Density-matrix conditions for pyridazine in the Pariser–Parr–Pople model

The molecule is C₄H₄N₂, with the SMILES c1ccnnc1. Its six heavy atoms, numbered in that order, have one π orbital each, and the six bonds are 1–2–3–4–5–6 and 1–6. The Hamiltonian is H = −t Σ hᵢⱼ + Σ εᵢnᵢ + U Σ nᵢ↑nᵢ↓ + Σ Vᵢⱼ(nᵢ − 1)(nⱼ − 1), where hᵢⱼ = Σσ (c†ᵢσ cⱼσ + h.c.) hops along a bond. Here t = 2.4 eV and U = 11.13 eV. The site energy εᵢ is −2 eV on nitrogens 4 and 5, and 0 elsewhere. The geometry is idealized as flat, with bonds of 1.4 Å and regular rings. The last sum has each pair of atoms once. At r Å apart, Vᵢⱼ is the Mataga–Nishimoto form U/(1 + Ur/14.4) rounded to 0.01 eV, which at the shortest distances gives 5.35 eV at 1.40 Å, 3.87 eV at 2.425 Å and 3.52 eV at 2.80 Å.

We bound E₀, the lowest energy of this finite lattice model with six π electrons and any spin, by minimizing ⟨H⟩ under conditions that every two-electron density matrix obeys. The dual solutions are verified in interval arithmetic.

Bounds are rounded outwards (lower ones down, upper ones up). Gaps, gains and their percentages come from the printed numbers.

The Hückel levels are −5.802, −3.145, −2.861, 1.289, 2.147 and 4.372 eV, so six free electrons close a shell below a gap of 4.150 eV. The best determinant found, which breaks spin symmetry with |n↑ − n↓| up to 0.27, gives E₀ ≤ −14.465 eV and a Lanczos vector of spin 0 over 400 determinants gives E₀ ≤ −15.942 eV, a correlation energy of 1.477 eV.

Averaged over spin rotations and the symmetry (1↔2, 3↔6, 4↔5), the one- and two-electron density matrices have 201 distinct entries, which fix ⟨H⟩ and are tied by ⟨Σnᵢ⟩ = 6 and ⟨c†c(Σnᵢ − 6)⟩ = 0. Condition D asks for ⟨A†A⟩ ≥ 0 for every combination A of products cc, which gives blocks of 21 singlet and 15 triplet pairs. Alone, it lets all 15 electron pairs take the ground state of two electrons with the one-body terms divided by 5, after the products of charges are expanded. That energy is at least −6.9024 eV for a singlet and −6.7532 eV for a triplet, so E₀ ≥ 65.88 + 15×(−6.9024) = −37.6560 eV. This puts 4.00 electrons in one orbital.

Q does the same for c†c†, and G for c†c less a constant, with 36 charge and 36 spin operators. T1 and T2 ask for ⟨A†A + AA†⟩ ≥ 0 with A made of ccc or of c†cc, in which three-electron terms cancel; T2 has 216 spin-½ and 90 spin-3/2 operators. Symmetry splits the blocks further.

conditions | largest block | seconds | E₀ ≥ | gap/correlation energy
DQ | 12 | 0.09 | −17.603 | 112%
DG | 18 | 0.2 | −16.268 | 22%
DQG | 18 | 0.2 | −16.181 | 16%
DQG + T1 | 35 | 0.5 | −16.001 | 4.0%
DQG + T2 terms within a bond | 21 | 0.3 | −16.181 | 16%
DQG + T2 terms on any two atoms | 48 | 0.4 | −16.085 | 9.7%
DQG + T1 + T2 | 108 | 2.6 | −15.966 | 1.6%

The optima found violate the missing conditions by these lowest eigenvalues, for A with a unit vector of coefficients over distinct products of spin orbitals.

optimum | Q (singlet, triplet) | G (charge, spin) | T1 (spin ½, 3/2) | T2 (spin ½, 3/2)
D | −1.7, −1.7 | −4.5, −8.0 | −2.0, −2.0 | −8.0, −8.0
DQ | imposed | −0.40, −0.41 | −0.21, −0.12 | −0.55, −0.39
DG | −0.048, −0.0041 | imposed | −0.052, −0.018 | −0.064, −0.031
DQG | imposed | imposed | −0.018, −0.017 | −0.028, −0.024
DQG + T1 | imposed | imposed | imposed | −0.0017, −0.0016

A most violated T2 operator at the DQG optimum has 3%, 34% and 63% of its weight on one, two and three atoms. Of the 0.215 eV that T1 and T2 gain together, T1 alone brings 84% and T2 within bonds 0%. Taking one block out of DQG lowers its unrounded bound (in eV) by 1.088 for G's charge block, 0.441 for G's spin block, 0.082 for D's singlets and 0.082 for Q's singlets, and by under 0.001 for D's triplets or Q's triplets. Some of the uncertified optimal moments compare with the symmetry-averaged trial state's as follows.

moment | DQ | DQG | all five | trial state
⟨n₁⟩ | 0.979 | 0.973 | 0.975 | 0.975
⟨n₃⟩ | 0.949 | 0.936 | 0.933 | 0.933
⟨n₄⟩ | 1.072 | 1.091 | 1.092 | 1.092
⟨n₁↑n₁↓⟩ | 0.106 | 0.141 | 0.151 | 0.153
⟨n₃↑n₃↓⟩ | 0.093 | 0.125 | 0.133 | 0.135
⟨n₄↑n₄↓⟩ | 0.156 | 0.205 | 0.214 | 0.216
⟨h₁₂⟩ | 1.087 | 1.222 | 1.239 | 1.243
⟨h₁₆⟩ | 1.074 | 1.190 | 1.195 | 1.197
⟨h₃₄⟩ | 1.092 | 1.228 | 1.247 | 1.251
⟨h₄₅⟩ | 1.061 | 1.173 | 1.178 | 1.180
⟨S₁·S₂⟩ | −0.319 | −0.284 | −0.272 | −0.271
⟨S₁·S₆⟩ | −0.313 | −0.271 | −0.253 | −0.250
⟨S₃·S₄⟩ | −0.319 | −0.281 | −0.269 | −0.268
⟨S₄·S₅⟩ | −0.303 | −0.262 | −0.244 | −0.241
natural occupation 2 | 1.792 | 1.881 | 1.886 | 1.891
natural occupation 3 | 1.792 | 1.879 | 1.886 | 1.891
natural occupation 4 | 0.208 | 0.123 | 0.117 | 0.112
natural occupation 5 | 0.208 | 0.117 | 0.110 | 0.106

As the electron number N varies, the first three rungs give these lower bounds.

N | best determinant | trial spin | E₀ ≤ | DQ | DG | DQG | last gap/correlation energy
4 | −10.371 | 1 | −11.040 | −12.485 | −11.463 | −11.375 | 50%
5 | −14.949 | 1/2 | −16.101 | −18.093 | −16.803 | −16.570 | 41%
6 | −14.465 | 0 | −15.942 | −17.603 | −16.268 | −16.181 | 16%
7 | −5.303 | 1/2 | −6.399 | −8.316 | −7.500 | −6.813 | 38%
8 | 9.345 | 1 | 8.584 | 7.095 | 7.191 | 8.229 | 47%